Closing an energy window from both sides: 8 electrons in 7 orbitals of the molecule C=CN=C=O

The molecule C₃H₃NO (SMILES C=CN=C=O, with its heavy atoms numbered from the left). Bond lengths in Å: C1–C2 1.32; C4–O 1.16; C1–H7 1.07; C2–H8 1.08. We keep 8 electrons in 7 delocalized RHF/6-31G orbitals, named by their main parts, and freeze the other 28. Filled in the mean field: 1 = σ(C2–H8) + σ(C1–H7), 2 = σ(C2–H8) − σ(C1–H7), 3 = π(C4–O), 4 = π(C1–C2). Empty: 5 = π*(C1–C2), 6 = σ*(C2–H8) + σ*(C1–H7), 7 = σ*(C2–H8) − σ*(C1–H7).

H = Σ h_pq E_pq + ½ Σ (pq|rs)(E_pq E_rs − δ_qr E_ps), where E_pq = a_p†a_q + b_p†b_q, and a and b annihilate up and down electrons. Our bounds are for this finite model, defined by these rounded integrals, with h_pq = h_qp, (pq|rs) = (qp|rs) = (rs|pq) and all others zero. Repulsion integrals under 10 were replaced by their mean field. All energies are in millihartree.
h11 = −2927, h22 = −2853, h33 = −2056, h44 = −2593, h55 = −2372, h66 = −2006, h77 = −1914, h12 = −33, h16 = −219, h17 = −22, h26 = 12, h27 = −224, h34 = 89, h35 = −41, h45 = 46, h67 = −33
(11|11) = 502, (11|22) = 439, (11|33) = 136, (11|44) = 372, (11|55) = 402, (11|66) = 441, (11|77) = 447, (22|22) = 512, (22|33) = 124, (22|44) = 369, (22|55) = 391, (22|66) = 433, (22|77) = 464, (33|33) = 645, (33|44) = 160, (33|55) = 155, (33|66) = 131, (33|77) = 129, (44|44) = 440, (44|55) = 454, (44|66) = 357, (44|77) = 372, (55|55) = 493, (55|66) = 382, (55|77) = 400, (66|66) = 433, (66|77) = 444, (77|77) = 466
(12|12) = 190, (14|14) = 19, (15|15) = 22, (16|16) = 86, (17|17) = 73, (24|24) = 19, (25|25) = 29, (26|26) = 72, (27|27) = 91, (34|34) = 16, (45|45) = 135, (46|46) = 12, (47|47) = 12, (56|56) = 15, (57|57) = 21, (67|67) = 203
(11|12) = 83, (11|16) = 17, (11|27) = 25, (11|34) = −33, (11|35) = 18, (11|45) = −45, (11|67) = 79, (22|12) = −75, (22|16) = 10, (22|26) = 11, (22|27) = 17, (22|34) = −29, (22|45) = 41, (22|67) = −75, (33|12) = 12, (33|16) = 14, (33|27) = 12, (33|34) = 71, (33|35) = −24, (33|45) = −19, (33|67) = 13, (44|16) = 73, (44|17) = 11, (44|26) = −12, (44|27) = 73, (44|34) = −36, (44|35) = 14, (55|16) = 86, (55|17) = 18, (55|26) = −10, (55|27) = 87, (55|34) = −40, (55|35) = 18, (66|12) = 17, (66|34) = −30, (66|35) = 14, (66|45) = −10, (66|67) = 17, (77|12) = −12, (77|16) = 12, (77|27) = 17, (77|34) = −31, (77|35) = 12, (77|67) = −15
(12|26) = −21, (12|35) = 12, (12|45) = −103, (12|67) = 184, (14|25) = −22, (14|46) = 13, (14|57) = −17, (15|24) = −18, (15|47) = −14, (15|56) = 16, (16|17) = 31, (16|27) = 79, (17|26) = 66, (17|45) = −44, (24|47) = 13, (24|56) = −14, (25|46) = −15, (25|57) = 22, (26|27) = −29, (26|45) = −29, (26|67) = −32, (35|45) = −15, (35|67) = 12, (45|67) = −107, (46|57) = −15, (47|56) = −14

We want a narrow window on the energy E of the lowest singlet. Is the lower bound or the trial state more at fault? The variational 2-RDM (two-electron reduced density matrix) lower bound, or bootstrap, is a semidefinite program. Its unknowns are the one- and two-body moments (expectation values), and it minimizes ⟨H⟩ under conditions that the true state meets. The moments that it finds, the minimizer, need not be those of any state. They can be taken real, and averaged over spin rotations and the changes of orbitals' signs that leave H unchanged. We start with the sum rules ⟨N⟩ = 8, ⟨E_pq N⟩ = 8⟨E_pq⟩ and ⟨S²⟩ = 0, and with ⟨O†O⟩ ≥ 0 for every O that removes two electrons (the P condition), adds two (Q) or moves one (G). At each step we try further conditions, going on to larger ones, up to a limit, if none gains much. We shortlist them by their results, and from that list keep the cheapest that gains at least three quarters as much as the best. We then try some larger trial states, and take the smallest that would gain more than that condition did. As if full CI were out of reach, we allow at most 416 coefficients.

For orbital 1, say, α1 = a1†a1, β1 = b1†b1, α1′ = 1 − α1, n1 = E11, m1 = 2 − n1, S1 is its spin, and s1 and d1 project on single and double occupation. A configuration lists the number of electrons in each orbital. The upper bound comes from a cheap configuration-interaction (CI) trial state, here CI in the configurations 2222000, 2220200, 1122011, 2022002, 0222020 and 1221101, at −12894.471. Its main configurations, with their weights rounded down, are 2222000 95.6%, 2220200 3.1%, 1122011 0.50%, 0222020 0.28%, 2022002 0.24%, 1221101 0.16%. We start from the minimizer's likeliest configuration, and add others, now and later, in order of their gains in perturbation theory. Numbers are computed in floating point unless they are called proved. Proved bounds are rounded outwards. Unproved energies and gains can be off by 1 in their last digit, as we round them so that they add up. Working uses the printed numbers, an expectation value given without working uses the unrounded moments, and a 0 may be a small number rounded.

Step 1. P, Q and G give −12911.966, which leaves a gap of 17.495. We show a few of the moments, rounded, in units of 10⁻⁵. We mostly pick ones that differ a lot from the trial state's, or that a test below depends on.
moment | meaning | trial state | minimizer
d5 | π*(C1–C2) doubly occupied | 3127 | 3726
m2 | holes in orbital 2 | 1000 | 2030
m1n6 | holes in orbital 1 times electrons in orbital 6 | 1626 | 2804
m1n7 | holes in orbital 1 times electrons in orbital 7 | 674 | 2376
m2n6 | holes in orbital 2 times electrons in orbital 6 | 505 | 2720
S1·S5 | spin correlation of orbital 1 and π*(C1–C2) | 42 | 192
E62² | a pair from orbital 2 to orbital 6 | 0 | −9458
Against the trial state, the minimizer changes the terms of H that move no electrons by +20.28. Among the others, it saves most on moving a pair from orbital 2 to orbital 6 (−6.81), then a pair from orbital 1 to orbital 7 (−4.86), then two electrons from orbital 1 and π(C1–C2) to π*(C1–C2) and orbital 7 (−4.76).
With K = n5 + n6 + n7 electrons excited, ⟨K(K − 1)⟩/⟨K⟩ would be 1 for double excitations alone. It is 1.00 in the trial state and 1.65 in the minimizer, whose excitations come in larger bunches.

Erdahl's T1 condition is ⟨O†O + OO†⟩ ≥ 0 for any sum O of products of three annihilators. The three-body terms cancel. T2 is like T1, but for products of a creator followed by two annihilators. The negative eigenvalues of the whole T1 matrix, over spin orbitals, add up to −11668 in those units, with most weight on products of the orbitals 156 (9%), 247 (8%), 245 (6%) and 456 (5%). Those of T2 add up to −61515, led by 5†45 (4%), 4†45 (3%), 5†27 (3%) and 4†16 (3%).

To find the numbered tests, we scan thousands of simple inequalities at the minimizer, and pick a few that it breaks, favouring short ones with a large estimated gain.

(1) X = α6 + α7 − α1′ takes integer values, so X(X − 1) ≥ 0.
⟨½X(X − 1)⟩ = ⟨α1′ − α1′α6 − α1′α7 + α6α7⟩ = 965 − 728 − 634 + 361 = −36, which is impossible. The trial state gives 16.3. Mixing in 36/52.3 ≈ 69% of the trial state would repair it, so alone it can close at most that much of the gap.

(2) The spin of orbital 1 can couple to π*(C1–C2) only while that holds one electron, and S1·S5 is −¾ in a singlet and ¼ in a triplet. So S1·S5 ≤ ¼ s5.
⟨¼ s5 − S1·S5⟩ = ¼(264) − 192 = −126, which is impossible. The trial state gives 0.3.

T2′ extends T2 by letting each of its two squares add its own single annihilators, on any of the same orbitals, to O. Braces limit O to some orbitals. Three sets in braces give the orbitals for each of O's three factors. Doublet or quartet limits O to that spin.
A condition's cost is its number of Lagrange multipliers: one for an equation or inequality, and r(r + 1)/2 for each spin block with r rows, which makes 3724 for P, Q and G. Its least eigenvalue is that of its matrix at the current minimizer, in the moments' units, with a row for each distinct product of operators. Its gain is the rise in the bound when we add it and solve again.
To search for good orbitals for a type of condition, we estimate the gains of many choices, solve with up to three of the most promising, and list the best. Other candidates may just take the orbitals of a numbered test. In all we solve with 13 conditions, and list 6.
condition | cost | least eigenvalue | gain
(1) alone | 1 | – | 0.017
(2) for every choice of orbitals | 42 | – | 0.169
T2′ on {1,5} | 81 | −228 | 0.107
T1 on {1,2,6,7} | 220 | −151 | 0.776
quartet T2 on {2,4,5,6} | 300 | −290 | 0.688
T1 on {1,2,4}{1,2,4}{5,6,7} | 423 | −304 | 2.951
We keep T1 on {1,2,4}{1,2,4}{5,6,7}, and the gap falls to 14.544.

We can also lower the upper bound. The trial state has 8 coefficients, one for each spin-adapted configuration, and we try some with more.
trial state | coefficients | fall in energy
the same CI with 2022020, 0222002, 2121110 and 0222011 added | 13 | 8.201
CI with no singly occupied orbital (DOCI) | 35 | −10.506
CISDT (up to three electrons moved from 2222000) | 255 | 10.761
multireference CISD (up to two electrons moved from 2222000, 2220200 or 1122011) | 301 | 12.448
We move to the same CI with 2022020, 0222002, 2121110 and 0222011 added, at −12902.672, and the gap falls to 6.343.

Step 2. The unit is now 10⁻⁴.
moment | meaning | trial state | minimizer
d5 | π*(C1–C2) doubly occupied | 305 | 360
m1m2 | holes in orbital 1 times holes in orbital 2 | 61 | 245
m4n5 | holes in π(C1–C2) times electrons in π*(C1–C2) | 1253 | 1436
n6n7 | electrons in orbital 6 times electrons in orbital 7 | 65 | 241
E71E54 | electrons from orbital 1 to orbital 7 and from π(C1–C2) to π*(C1–C2) | 659 | 952
⟨K(K − 1)⟩/⟨K⟩ is 1.64, against 1.00 in the trial state.

The negative eigenvalues of T1 add up to −753, led by 145 (6%), 457 (5%), 257 (5%) and 245 (5%). Those of T2 add up to −3968, led by 6†17 (3%), 2†16 (3%), 7†26 (3%) and 6†27 (3%).

(3) This tests the amplitude for moving two electrons from π(C1–C2) and π*(C1–C2) to orbital 6 with the T2 operators u = b5†a5a6, v = b6†a4a5 and w = b7†a6a7, writing (u,v) for ⟨u†v + vu†⟩.
(u,u) = ⟨α5β5′α6 + α5′β5α6′⟩ = ⟨β5 − α5β5 + α5α6 − β5α6⟩ = 382 − 360 + 27 − 40 = 9
(v,v) = ⟨α4α5β6′ + α4′α5′β6⟩ = ⟨α5 − α4′α5 + α4′β6 − α5β6⟩ = 382 − 362 + 28 − 40 = 8
(w,w) = ⟨α6α7β7′ + α6′α7′β7⟩ = ⟨β7 + α6α7 − α6β7 − α7β7⟩ = 81 + 52 − 68 − 51 = 14
(u,v) = ⟨a6†b6†b5a4⟩ = −17
(u,w) = ⟨a5†b7†b5a7⟩ = 11
(v,w) = 0
For O = 4u + 3v − 2w, (O,O) = 16(9) + 9(8) + 4(14) + 24(−17) − 16(11) − 12(0) = −312, which is impossible. The trial state gives 89. So alone it can close at most 312/401 ≈ 78% of the gap.

We can ask that a few orbitals have a positive reduced density matrix, with only the electron numbers and spins that the other orbitals can complete. Its higher moments are new unknowns, shared with any other condition on those orbitals. A density matrix has a row for each allowed state. Higher moments are chosen to make the least eigenvalue as large as possible, even where kept conditions share them.
We solve with 28 conditions, and list 9. From a long list like this one we also drop some at random, but never the best of all.
condition | cost | least eigenvalue | gain
(3) alone | 1 | – | 0.011
(3) with any coefficients | 6 | −11 | 0.013
T1 on {1,2,6,7} | 220 | −22 | 0.218
T2′ on {1,4,5} | 606 | −13 | 0.055
T1 on {1,2,4,5,7} | 875 | −22 | 0.180
density matrix of {1,2,6,7} | 902 | −2.3 | 0.922
quartet T2 on {1,2,4,5}†{1,4,5,6,7}{2,4,5,6,7} | 1830 | −17 | 0.868
T1 on {1,2,4,5,6,7} | 2695 | −34 | 1.484
T2 on {1,2,5}†{1,2,5}{1,2,4,5,6,7} | 3987 | −18 | 0.449
We keep T1 on {1,2,4,5,6,7}, and the gap falls to 4.859.

trial state | coefficients | fall in energy
the same CI with 2022011, 2211200, 1120211 and 2022200 added | 18 | 2.688
CI with a fixed number of electrons in each group of orbitals (2 in {1,6}, 2 in {2,7}, 2 in {3}, 2 in {4,5}) | 37 | −9.750
CI with at most two singly occupied orbitals | 245 | −15.071
CISDT (up to three electrons moved from 2222000) | 255 | 2.560
We move to the same CI with 2022011, 2211200, 1120211 and 2022200 added, at −12905.360, and the gap falls to 2.171.

Step 3.
moment | meaning | trial state | minimizer
m1m2 | holes in orbital 1 times holes in orbital 2 | 62 | 148
m1n6 | holes in orbital 1 times electrons in orbital 6 | 161 | 240
n6n7 | electrons in orbital 6 times electrons in orbital 7 | 72 | 156
E54² | a pair from π(C1–C2) to π*(C1–C2) | −3470 | −3589
E72² | a pair from orbital 2 to orbital 7 | −862 | −973
Against the trial state, the minimizer changes the terms of H that move no electrons by +3.38. Among the others, it saves most on moving a pair from π(C1–C2) to π*(C1–C2) (−1.61), then a pair from orbital 2 to orbital 7 (−1.01), then a pair from orbital 1 to orbital 6 (−0.95).
⟨K(K − 1)⟩/⟨K⟩ is 1.28, against 1.01 in the trial state.

The negative eigenvalues of T1 add up to −17, led by 455 (22%), 127 (5%), 355 (5%) and 357 (4%). Those of T2 add up to −359, led by 5†45 (5%), 4†45 (4%), 6†17 (4%) and 6†27 (4%).

We solve with 9 conditions, and list 6.
condition | cost | least eigenvalue | gain
density matrix of {1,2,6,7} | 902 | −0.88 | 0.141
T1 on {1,2,3,4,5,6} | 2695 | −1.7 | 0.026
T2 on {1,2,4,5}†{1,2,5}{4,5,6,7} | 5268 | −0.89 | 0.010
all of T1 | 6958 | −2.1 | 0.086
T2′ on {1,2,4,5,6,7}†{5,6,7}{1,2,4,5} | 13536 | −4.2 | 0.118
T2′ on {1,2,3,4,5,6,7}†{2,4,5,6,7}{1,2,4,5,6,7} | 39235 | −34 | 0.494
We keep T2′ on {1,2,3,4,5,6,7}†{2,4,5,6,7}{1,2,4,5,6,7}, and the gap falls to 1.677.

trial state | coefficients | fall in energy
the same CI with 0220220, 2020220, 2020202 and 0220202 added | 22 | 0.825
the same CI with 0220220, 2020220, 2020202, 0220202, 0022022, 0222200, 2220020 and 1220210 added | 26 | 1.265
multireference CISD (up to two electrons moved from 2222000 or 2220200) | 148 | 1.259
multireference CISD (up to two electrons moved from 2222000, 2220200 or 1122011) | 301 | 1.559
We move to the same CI with 0220220, 2020220, 2020202 and 0220202 added, at −12906.185, and the gap falls to 0.852.

We stop here, as the conditions have grown too costly.

These three additions cost 42353. Leaving out each addition in turn would lose 0.000, 0.002 and 0.494. So T1 on {1,2,4}{1,2,4}{5,6,7} could now be dropped. For comparison, with the last trial state, P, Q and G would leave 1.260 with all of T1 at a cost of 6958, or 0.820 with all of T2′ at a cost of 74781.

For the conditions that we kept, the Lagrange multipliers write H as a constant plus terms with nonnegative expectation values (a sum-of-squares certificate, too long to print). Rounding them and the trial state, checking in exact arithmetic and rounding the result outwards proves −12907.037 ≤ E ≤ −12906.184.
Evaluating the certificate in the trial state shows where the remaining gap is, rounded so as to add up: 0.063 in P, 0.011 in Q, 0.122 in G, 0.025 in T1 on {1,2,4,5,6,7} and 0.631 in T2′ on {1,2,3,4,5,6,7}†{2,4,5,6,7}{1,2,4,5,6,7}. The other condition has under 0.001. Full CI, which is affordable here, gives −12906.960, so 0.775 of the gap is the trial state's own error.